Ground state of a quantum graph with two independent loops and six Dirichlet ends

The wires are AB, BC, CD, CE, CK, DF, DG, EH, FK, GI, GJ, IK, BO, DO, EO, FO, IO, KO of length 1. On each, the Hamiltonian is −d²/dx². At an end marked O, ψ = 0. At the vertices A to K, ψ is continuous and its outgoing slopes add up to zero. Bound the lowest level λ₁.

Bounds are rounded outwards (lower ones down, upper ones up), and the tabulated energies are rounded up. Gaps come from the printed bounds.

The total length is 18, and cutting AB, EH or GJ would isolate a part from O, so rearrangement onto an interval with one free end gives λ₁ ≥ π²/1296 ≥ 0.00761.

The torsion function w solves −w″ = 1. Its vertex values, named after the vertices, obey Σ(own − neighbour's)/ℓ = Σℓ/2, summed over a vertex's wires, of lengths ℓ:

2A − 2B = 1
−2A + 6B − 2C = 3
−B + 4C − D − E − K = 2
−C + 4D − F − G = 2
−2C + 6E − 2H = 3
−2D + 6F − 2K = 3
−2D + 6G − 2I − 2J = 3
−2E + 2H = 1
−2G + 6I − 2K = 3
−2G + 2J = 1
−C − F − I + 4K = 2

So (A, B, C, D, E, F, G, H, I, J, K) = (1982, 1655, 2002, 1785, 1655, 1457, 2373, 1982, 1653, 2700, 1605)/654.

wire | ℓ | w, with x from the first end | maximum | ∫w | ∫w²
AB | 1 | 991/327 − x²/2 | 3.031 at A | 2.863914 | 8.224
BC | 1 | 1655/654 + 337x/327 − x²/2 | 3.061 at C | 2.879205 | 8.315
CD | 1 | 1001/327 + 55x/327 − x²/2 | 3.075 at x = 55/327 | 2.978593 | 8.883
CE | 1 | 1001/327 − 10x/327 − x²/2 | 3.061 at C | 2.879205 | 8.315
CK | 1 | 1001/327 − 35x/327 − x²/2 | 3.061 at C | 2.840979 | 8.103
DF | 1 | 595/218 − x/654 − x²/2 | 2.729 at D | 2.561927 | 6.586
DG | 1 | 595/218 + 305x/218 − x²/2 | 3.628 at G | 3.262232 | 10.711
EH | 1 | 1655/654 + x − x²/2 | 3.031 at H | 2.863914 | 8.224
FK | 1 | 1457/654 + 475x/654 − x²/2 | 2.492 at x = 475/654 | 2.424312 | 5.883
GI | 1 | 791/218 − 131x/218 − x²/2 | 3.628 at G | 3.161315 | 10.096
GJ | 1 | 791/218 + x − x²/2 | 4.128 at J | 3.961774 | 15.718
IK | 1 | 551/218 + 93x/218 − x²/2 | 2.619 at x = 93/218 | 2.574159 | 6.628
BO | 1 | 1655/654 − 664x/327 − x²/2 | 2.531 at B | 1.348624 | 2.354
DO | 1 | 595/218 − 243x/109 − x²/2 | 2.729 at D | 1.448012 | 2.719
EO | 1 | 1655/654 − 664x/327 − x²/2 | 2.531 at E | 1.348624 | 2.354
FO | 1 | 1457/654 − 565x/327 − x²/2 | 2.228 at F | 1.197248 | 1.848
IO | 1 | 551/218 − 221x/109 − x²/2 | 2.528 at I | 1.347095 | 2.348
KO | 1 | 535/218 − 213x/109 − x²/2 | 2.454 at K | 1.310398 | 2.220

For a positive function, the least value of −w″/w is a lower bound (Barta), so λ₁ ≥ 1/max w ≥ 0.2422. As a trial state, w gives λ₁ ≤ ∫w/∫w² ≈ 43.252/119.53, at most 0.3619.

Grounding one more vertex (ψ = 0 there) gives a lowest level of at most λ₂. The new torsion function peaks at 3.999 for A, 123/32 for B, 3.185 for C, 2.441 for D, 123/32 for E, 3.442 for F, 2.714 for G, 3.999 for H, 2.773 for I, 112/39 for J and 130/41 for K. With D grounded it has A = 1289/528, B = 1025/528, C = 497/264, E = 1025/528, F = 277/264, G = 161/88, H = 1289/528, I = 73/44, J = 205/88, K = 145/88 and peaks at A and at H, so Barta gives λ₂ ≥ 0.409.

With more digits, the energy of w is 43.2515/119.529 ≈ 0.36185, and its variance is 18/119.529 − 0.36185² ≈ 0.01966. Temple's bound is 0.36185 − 0.01966/(0.409 − 0.36185), which leaves nothing. Each further step solves −v″ = w and replaces w by v. The table gives its energy and variance, and Temple's bound both with λ₂ ≥ 0.409 and with λ₂ ≥ 0.641, which an exact count of levels proves.

step | upper | variance | lower, with 0.409 | with 0.641 | smaller gap/upper | time so far
1 | 0.3619 | 0.01966 | no bound | 0.2914 | 19% | <1 ms
2 | 0.35614 | 0.00045 | 0.3476 | 0.3545 | 0.46% | 3 ms
3 | 0.355379 | 8.63×10⁻⁵ | 0.35376 | 0.35507 | 0.087% | 6 ms
4 | 0.3551897 | 2.313×10⁻⁵ | 0.354759 | 0.355108 | 0.023% | 9 ms